At which order in the interaction does each density-matrix bound fail? Methylketene (CH₃CHCO), (8e, 8o)

The model geometry is Cs, with these bond lengths in Å: C1–O 1.17; C1–C2 1.29; C2–C3 1.50; C2–H1 1.08; C3–H2, C3–H4 1.09; C3–H3 1.09. Angles: O–C1–C2 180°, C1–C2–C3 124°, H1–C2–C3 117°, H3–C3–C2 111°, H2–C3–C2 110°. Dihedrals: H2–C3–C2–C1 −120°, C1–C2–C3–H3 0°, H1–C2–C3–H3 180°. H is the Coulomb Hamiltonian of 8 electrons in the 8 active orbitals of a ¹A′ CASSCF/cc-pVDZ solution, with 11 inner orbitals (9 a′, 2 a″) kept full. The orbitals listed are the canonical Hartree–Fock orbitals of this H. This finite model is defined by its integrals in double precision, and its lower bounds say nothing about the continuum.

Orbitals (Cs labels; main atomic weights):
1 (a′): σ(C2–C3, C2–H1); C2 2s 29%, C2 2p 23%, H1 1s 22%
2 (a′): π(C1–O, C1–C2); C2 2p 33%, C1 2p 22%, O 2p 21%
3 (a′): σ(C2–C3, C2–H1); O 2p 48%, C2 2p 19%, C1 2p 11%
4 (a″): mixed; C2 2p 61%, C1 2p 25%
5 (a′): π*(C1–O); C1 2p 60%, O 2p 28%
6 (a″): π*(C1–O, C1–C2); C1 2p 48%, C2 2p 35%
7 (a′): σ*(C2–C3, C2–H1); H1 1s 36%, C2 2s 29%, C2 2p 16%
8 (a′): σ*(C2–C3, C2–H1); C2 2p 41%, C3 2p 22%, H1 1s 15%

The determinant Φ with occupations |22220000⟩ lies at −190.7727 hartree. E is H's lowest singlet eigenvalue, in millihartree (mEh) from there, and −E will be called the correlation energy. Now let F be Φ's Fock operator and H(λ) = F + λ(H − F), with integrals again in double precision. E(λ) is its lowest singlet eigenvalue minus ⟨Φ|H(λ)|Φ⟩. How do the lower bounds on E(λ)/λ² depend on λ?

Energy bounds are rounded outwards (lower ones down, upper ones up). The gaps and percentages that follow come from the printed numbers.

⟨H⟩ is linear in the one- and two-electron density matrices (the moments), so its minimum under conditions that every state obeys is a lower bound, here certified in interval arithmetic. The minimizing moments are called the optimum. With annihilators a, occupations n = a†a and their total N, ⟨B†B⟩ ≥ 0 for any linear combination B of monomials aa (D), a†a† (Q) or a†a (G). For aaa (T1) or a†aa (T2), the three-electron terms cancel in ⟨B†B + BB†⟩ ≥ 0. The moments are spin-invariant, and obey the sum rules ⟨X(N − 8)⟩ = ⟨XS_z⟩ = 0 for X = 1 or a†a.

The orbital energies are −767, −636, −537, −365, 278, 366, 666, 806 mEh. As λ → 0, E/λ² tends to the MP2 energy. In it, moving electrons i,j → a,b gives −c(x² + y² − xy)/Δ, with the repulsion integrals x = (i,a|j,b) and y = (i,b|j,a), the rise Δ in orbital energies, and c = 1, 2 or 4 orderings of the indices. The largest terms are:
4,4 → 6,6: (4,6|4,6) = 130, so −130²/1462 = −11.6
3,3 → 5,5: (3,5|3,5) = 113, so −113²/1630 = −7.8
2,3 → 5,5: (2,5|3,5) = 69, so −2×69²/1729 = −5.5
1,4 → 6,7: (1,6|4,7) = −24 and (1,7|4,6) = −59, so −4×(24² + 59² − 24×59)/2164 = −4.9
1,1 → 7,7: (1,7|1,7) = 118, so −118²/2866 = −4.9
1,2 → 7,8: (1,7|2,8) = −67 and (1,8|2,7) = −31, so −4×(67² + 31² − 67×31)/2875 = −4.7
1,3 → 7,8: (1,7|3,8) = 57 and (1,8|3,7) = 28, so −4×(57² + 28² − 57×28)/2776 = −3.5
From unrounded integrals, all terms add up to −65.36 (uncertified).

Bounds on E/λ², from above by the numerically exact full-CI state Ψ, with each gap as a share of that correlation energy. Pauli caps each spin orbital at one electron, and – was not solved.
λ | weight of Φ | upper | D+Pauli | DQ | DG | DQG | DQG+T1 | DQG+T1+T2
1/32 | 0.99997 | −65.912 | −57556 (87222%) | −301 (357%) | −75.36 (14%) | −72.40 (9.8%) | −67.178 (1.9%) | –
1/16 | 0.99987 | −66.474 | −29261 (43919%) | −300 (351%) | −76.03 (14%) | −73.04 (9.9%) | −67.728 (1.9%) | –
1/8 | 0.9994 | −67.6388 | −15121 (22256%) | −300 (344%) | −77.41 (14%) | −74.36 (9.9%) | −68.872 (1.8%) | −67.6397 (0.0013%)
1/4 | 0.9976 | −70.1398 | −8064 (11397%) | −302 (331%) | −80.41 (15%) | −77.21 (10%) | −71.364 (1.7%) | −70.1444 (0.0066%)
1/2 | 0.9886 | −75.9694 | −4556 (5897%) | −310 (308%) | −87.49 (15%) | −83.93 (10%) | −77.334 (1.8%) | −75.9977 (0.037%)
1 | 0.931 | −92.608 | −2853 (2981%) | −569 (514%) | −108.23 (17%) | −103.38 (12%) | −95.02 (2.6%) | −92.843 (0.25%)
2 | 0.230 | −180.27 | −1983 (1000%) | −1194 (562%) | −208.8 (16%) | −197.00 (9.3%) | −186.57 (3.5%) | −182.80 (1.4%)
−1/2 | 0.9935 | −58.0021 | −7123 (12181%) | −326 (462%) | −66.35 (14%) | −63.88 (10%) | −59.646 (2.8%) | −58.0179 (0.027%)
−1 | 0.978 | −52.6409 | −4098 (7685%) | −508 (865%) | −61.02 (16%) | −58.91 (12%) | −54.87 (4.2%) | −52.7432 (0.19%)
seconds at λ = 1 | – | – | 0.1 | 0.1 | 0.2 | 0.2 | 0.5 | 5.1

If a gap in E goes as λᵖ, then doubling λ multiplies the gap in E/λ² by 2ᵖ⁻².
conditions | λ | p
D+Pauli | 1/32 to 1/16 | 2 + log₂(29194.526/57490.088) = 1.0
DQ | 1/32 to 1/16 | 2 + log₂(233.526/235.088) = 2.0
DG | 1/32 to 1/16 | 2 + log₂(9.556/9.448) = 2.0
DQG | 1/32 to 1/16 | 2 + log₂(6.566/6.488) = 2.0
DQG+T1 | 1/32 to 1/16 | 2 + log₂(1.254/1.266) = 2.0
DQG+T1+T2 | 1/4 to 1/2 | 2 + log₂(0.0283/0.0046) = 4.6
To judge by these couplings: D+Pauli fails already at first order; DQ, DG, DQG and DQG+T1 get the second-order (MP2) term wrong; DQG+T1+T2 has an error that falls much faster than λ².

An eigenvalue is the least value of a condition's mean square over B with coefficients of norm 1. These are uncertified, like the moments below (– if above −10⁻⁵).
λ | 1/8 | 1/4 | 1/2 | 1 | 2 | −1/2 | −1
G at the DQ optimum | −0.020 | −0.080 | −0.29 | −1.5 | −3.0 | −0.25 | −3.0
T1 at the DQG optimum | −0.00008 | −0.00035 | −0.0016 | −0.0089 | −0.13 | −0.00092 | −0.0030
T2 at the DQG optimum | −0.00017 | −0.00074 | −0.0034 | −0.019 | −0.15 | −0.0019 | −0.0061

At λ = 1/4, the DQ optimum violates G, for example on orbital 5 [π*(C1–O)]. For B = a†₅↑a₅↓, B†B = (1−n₅↑)n₅↓ = n₅↓ − n₅↑n₅↓ has the rounded mean 0.000 in Ψ, but −0.003 in that optimum.

At λ = 1/4, the DQG optimum violates T1, for example on orbitals 2 [π(C1–O, C1–C2)], 5 [π*(C1–O)] and 8 [σ*(C2–C3, C2–H1)]. For B = a₈↑a₅↓a₂↑ (braces are anticommutators), {B†, B} = n₂↑n₅↓n₈↑ + (1−n₂↑)(1−n₅↓)(1−n₈↑) = 1 − n₂↑ − n₅↓ − n₈↑ + n₂↑n₅↓ + n₂↑n₈↑ + n₅↓n₈↑ has the mean 0.00008 in Ψ, but −0.00007 in that optimum.

At λ = 1/4, the DQG optimum violates T2, for example on orbitals 1 [σ(C2–C3, C2–H1)], 2 [π(C1–O, C1–C2)], 5 [π*(C1–O)] and 7, 8 [σ*(C2–C3, C2–H1)]. Take B₁ = a†₇↑a₈↑a₅↑ and B₂ = a†₁↑a₅↑a₂↑.
rounded mean of | Ψ | DQG
{B₁†, B₁} = n₅↑(1−n₇↑)n₈↑ + (1−n₅↑)n₇↑(1−n₈↑) = n₇↑ − n₅↑n₇↑ + n₅↑n₈↑ − n₇↑n₈↑ | 0.00037 | 0.00033
{B₂†, B₂} = (1−n₁↑)n₂↑n₅↑ + n₁↑(1−n₂↑)(1−n₅↑) | 0.00021 | 0.00000
{B₁†, B₂} = −[n₅↑ + (1−n₅↑)]a†₁↑a†₈↑a₇↑a₂↑ = −a†₁↑a†₈↑a₇↑a₂↑ | −0.00020 | −0.00020
In the last column B₂ has a mean square of about zero, which by Cauchy–Schwarz leaves no room for such a cross term. For B = B₁ + 2B₂, ⟨B†B + BB†⟩ = 0.00033 + 4×0.00000 − 4×0.00020 = −0.00047, against 0.00041 in Ψ.

At λ = 2, the DQ optimum violates G, for example on orbitals 4 [mixed] and 6 [π*(C1–O, C1–C2)]. For B = a†₄↑a₆↑, B†B = (1−n₄↑)n₆↑ = n₆↑ − n₄↑n₆↑ has the mean 0.272 in Ψ, but −0.926 in that optimum.

At λ = −1, the DG optimum violates Q, for example on orbitals 1 [σ(C2–C3, C2–H1)], 4 [mixed] and 6 [π*(C1–O, C1–C2)]. Take B₁ = a†₆↑a†₆↓, B₂ = a†₄↑a†₄↓ and B₃ = a†₁↑a†₁↓.
rounded mean of | Ψ | DG
B₁†B₁ = (1−n₆↑)(1−n₆↓) = 1 − n₆↑ − n₆↓ + n₆↑n₆↓ | 0.9894 | 0.9866
B₂†B₂ = (1−n₄↑)(1−n₄↓) = 1 − n₄↑ − n₄↓ + n₄↑n₄↓ | 0.0047 | 0.0040
B₃†B₃ = (1−n₁↑)(1−n₁↓) = 1 − n₁↑ − n₁↓ + n₁↑n₁↓ | 0.0016 | 0.0021
B₁†B₂ = a₆↓a₆↑a†₄↑a†₄↓ = a†₄↑a†₄↓a₆↓a₆↑ | 0.0670 | 0.0700
B₁†B₃ = a₆↓a₆↑a†₁↑a†₁↓ = a†₁↑a†₁↓a₆↓a₆↑ | 0.0133 | 0.0375
B₂†B₃ = a₄↓a₄↑a†₁↑a†₁↓ = a†₁↑a†₁↓a₄↓a₄↑ | 0.0013 | −0.0009
For B = B₁ − 7B₂ − 6B₃, the last column gives ⟨B†B⟩ = 0.9866 + 49×0.0040 + 36×0.0021 − 14×0.0700 − 12×0.0375 − 84×0.0009 = −0.2474, against 0.2889 in Ψ.

The DQ gap is 30 times the DG gap with repulsion (λ = 1), and 54 times it with attraction (λ = −1).